Testing a trial state with one node for a linear-plus-quadratic potential in three dimensions

(a) A particle in three dimensions has H = −∇² + V with V = 9r² − r (ħ²/2m = 1). E₀ < E₁ < … are its levels among radial states. Here ∇²ψ = ψ″ + 2ψ′/r, with weight r². The state ψ = (r − 4/5)φ with φ = r e^(−4r) has as many nodes as the eigenfunction of E₁, and mean energy C. Prove or refute the claim E₁ ≤ C.
(b) As in (a), with V = 9r² − 9r, ψ = (r − 9/10)φ and φ = r e^(−3r).

Bounds are rounded outwards (lower ones down, upper ones up), and C is rounded towards E₁. Gaps and percentages come from the rounded numbers as printed.

(a) The variational principle covers the trial state only if it is orthogonal to the exact lowest state. Here ψ′/φ = −4r + 26/5 − 4/(5r). Averaging over the normalized φ², ⟨rⁿ⁺¹⟩/⟨rⁿ⟩ = (n + 5)/8, so ⟨1/r²⟩ = 16/3, ⟨1/r⟩ = 2, ⟨r⟩ = 5/8, ⟨r²⟩ = 15/32, ⟨r³⟩ = 105/256 and ⟨r⁴⟩ = 105/256. Then
  norm = ⟨r² − 8r/5 + 16/25⟩ = 15/32 − 1 + 16/25 = 87/800
  kinetic = ⟨16r² − 208r/5 + 836/25 − 208/(25r) + 16/(25r²)⟩ = 15/2 − 26 + 836/25 − 416/25 + 256/75 = 257/150
  potential = ⟨9r⁴ − 77r³/5 + 184r²/25 − 16r/25⟩ = 945/256 − 1617/256 + 69/20 − 2/5 = 17/40
so C = (257/150 + 17/40)/(87/800) = 5132/261 < 19.67.

The harmonic potential V₀ = 1225r²/144 has levels eₙ = (35/12)(4n + 3). Since
  V − V₀ + 36/71 = 71r²/144 − r + 36/71 = (71/144)(r − 72/71)² ≥ 0
min–max gives E₁ ≥ 245/12 − 36/71 = 16963/852. That exceeds C, so the claim is false.

A second Ritz value is always an upper bound. Take φ = r^(3/2) e^(−4r) and the orthogonal χ = (r − 3/4)φ. Matrix elements are taken as (g, Hh) = ∫(g′h′ + Vgh). Averaging over the normalized φ², ⟨rⁿ⁺¹⟩/⟨rⁿ⟩ = (n + 6)/8, so ⟨1/r²⟩ = 16/5, ⟨1/r⟩ = 8/5, ⟨r⟩ = 3/4, ⟨r²⟩ = 21/32, ⟨r³⟩ = 21/32 and ⟨r⁴⟩ = 189/256. Then
  (φ, Hφ) = ⟨9r² − r + 16 − 12/r + 9/(4r²)⟩ = 189/32 − 3/4 + 16 − 96/5 + 36/5 = 293/32
  (φ, Hχ) = ⟨9r³ − 31r²/4 + 67r/4 − 28 + 51/(4r) − 27/(16r²)⟩ = 189/32 − 651/128 + 201/16 − 28 + 102/5 − 27/5 = 49/128
  (χ, Hχ) = ⟨9r⁴ − 29r³/2 + 361r²/16 − 713r/16 + 157/4 − 99/(8r) + 81/(64r²)⟩ = 1701/256 − 609/64 + 7581/512 − 2139/64 + 157/4 − 99/5 + 81/20 = 1031/512
  ‖χ‖² = ⟨r² − 3r/2 + 9/16⟩ = 21/32 − 9/8 + 9/16 = 3/32
The Ritz values solve (E − 293/32)(E − 1031/48) = 2401/1536, so E₀ ≤ 2941/192 − √((1183/192)² + 2401/1536) < 9.04 and E₁ ≤ 2941/192 + √((1183/192)² + 2401/1536) < 21.61.

So 19.90 ≤ E₁ ≤ 21.61, a gap of 15% of the spacing E₁ − E₀ (11.7). Numerically (uncertified) E₁ ≈ 20.017. On the same scale the lower bound misses it by 1.0%, and the upper by 14%.

(b) Here ψ′/φ = −3r + 47/10 − 9/(10r). Averaging over the normalized φ², ⟨rⁿ⁺¹⟩/⟨rⁿ⟩ = (n + 5)/6, so ⟨1/r²⟩ = 3, ⟨1/r⟩ = 3/2, ⟨r⟩ = 5/6, ⟨r²⟩ = 5/6, ⟨r³⟩ = 35/36 and ⟨r⁴⟩ = 35/27. Then
  norm = ⟨r² − 9r/5 + 81/100⟩ = 5/6 − 3/2 + 81/100 = 43/300
  kinetic = ⟨9r² − 141r/5 + 2749/100 − 423/(50r) + 81/(100r²)⟩ = 15/2 − 47/2 + 2749/100 − 1269/100 + 243/100 = 123/100
  potential = ⟨9r⁴ − 126r³/5 + 2349r²/100 − 729r/100⟩ = 35/3 − 49/2 + 783/40 − 243/40 = 2/3
so C = (123/100 + 2/3)/(43/300) = 569/43 > 13.232.

Let ξ = P exp(−∫W dr) have one node. States that vanish at ξ's node form a subspace of codimension one, on which Barta's argument works on each side, so E₁ ≥ inf U with U = Hξ/ξ = V + div W − W² + (2WP′ − ∇²P)/P and div W = W′ + 2W/r. W is chosen to cancel the pole, and primes mean d/dr. Take P = r − 5/6 and W = 43r/15 − 107/90. Then
  2WP′ − ∇²P = 86r/15 − 107/45 − 2/r = (86/15 + 12/(5r))(r − 5/6)
  V + div W − W² = 176r²/225 − 1474r/675 + 58211/8100 − 107/(45r)
  U = 176r²/225 − 1474r/675 + 104651/8100 + 1/(45r)
  r(U − 91/8) = 176r³/225 − 1474r²/675 + 25027r/16200 + 1/45 = (176/225)r(r − 67/48)² + r/48 + 1/45 ≥ 0
so E₁ ≥ 91/8 = 11.375.

Take φ = r² e^(−4r) and the orthogonal χ = (r − 7/8)φ. Averaging over the normalized φ², ⟨rⁿ⁺¹⟩/⟨rⁿ⟩ = (n + 7)/8, so ⟨1/r²⟩ = 32/15, ⟨1/r⟩ = 4/3, ⟨r⟩ = 7/8, ⟨r²⟩ = 7/8, ⟨r³⟩ = 63/64 and ⟨r⁴⟩ = 315/256. Then
  (φ, Hφ) = ⟨9r² − 9r + 16 − 16/r + 4/r²⟩ = 63/8 − 63/8 + 16 − 64/3 + 128/15 = 16/5
  (φ, Hχ) = ⟨9r³ − 135r²/8 + 191r/8 − 34 + 20/r − 7/(2r²)⟩ = 567/64 − 945/64 + 1337/64 − 34 + 80/3 − 112/15 = 59/320
  (χ, Hχ) = ⟨9r⁴ − 99r³/4 + 2473r²/64 − 3769r/64 + 225/4 − 91/(4r) + 49/(16r²)⟩ = 2835/256 − 6237/256 + 17311/512 − 26383/512 + 225/4 − 91/3 + 98/15 = 923/640
  ‖χ‖² = ⟨r² − 7r/4 + 49/64⟩ = 7/8 − 49/32 + 49/64 = 7/64
The Ritz values solve (E − 16/5)(E − 923/70) = 3481/11200, so E₀ ≤ 1147/140 − √((699/140)² + 3481/11200) < 3.169 and E₁ ≤ 1147/140 + √((699/140)² + 3481/11200) < 13.217. That is less than C, so the claim is true here.

So 11.375 ≤ E₁ ≤ 13.217, a gap of 20% of the spacing E₁ − E₀ (9.18). Numerically (uncertified) E₁ ≈ 11.7179. On the same scale the lower bound misses it by 3.7%, and the upper by 16%.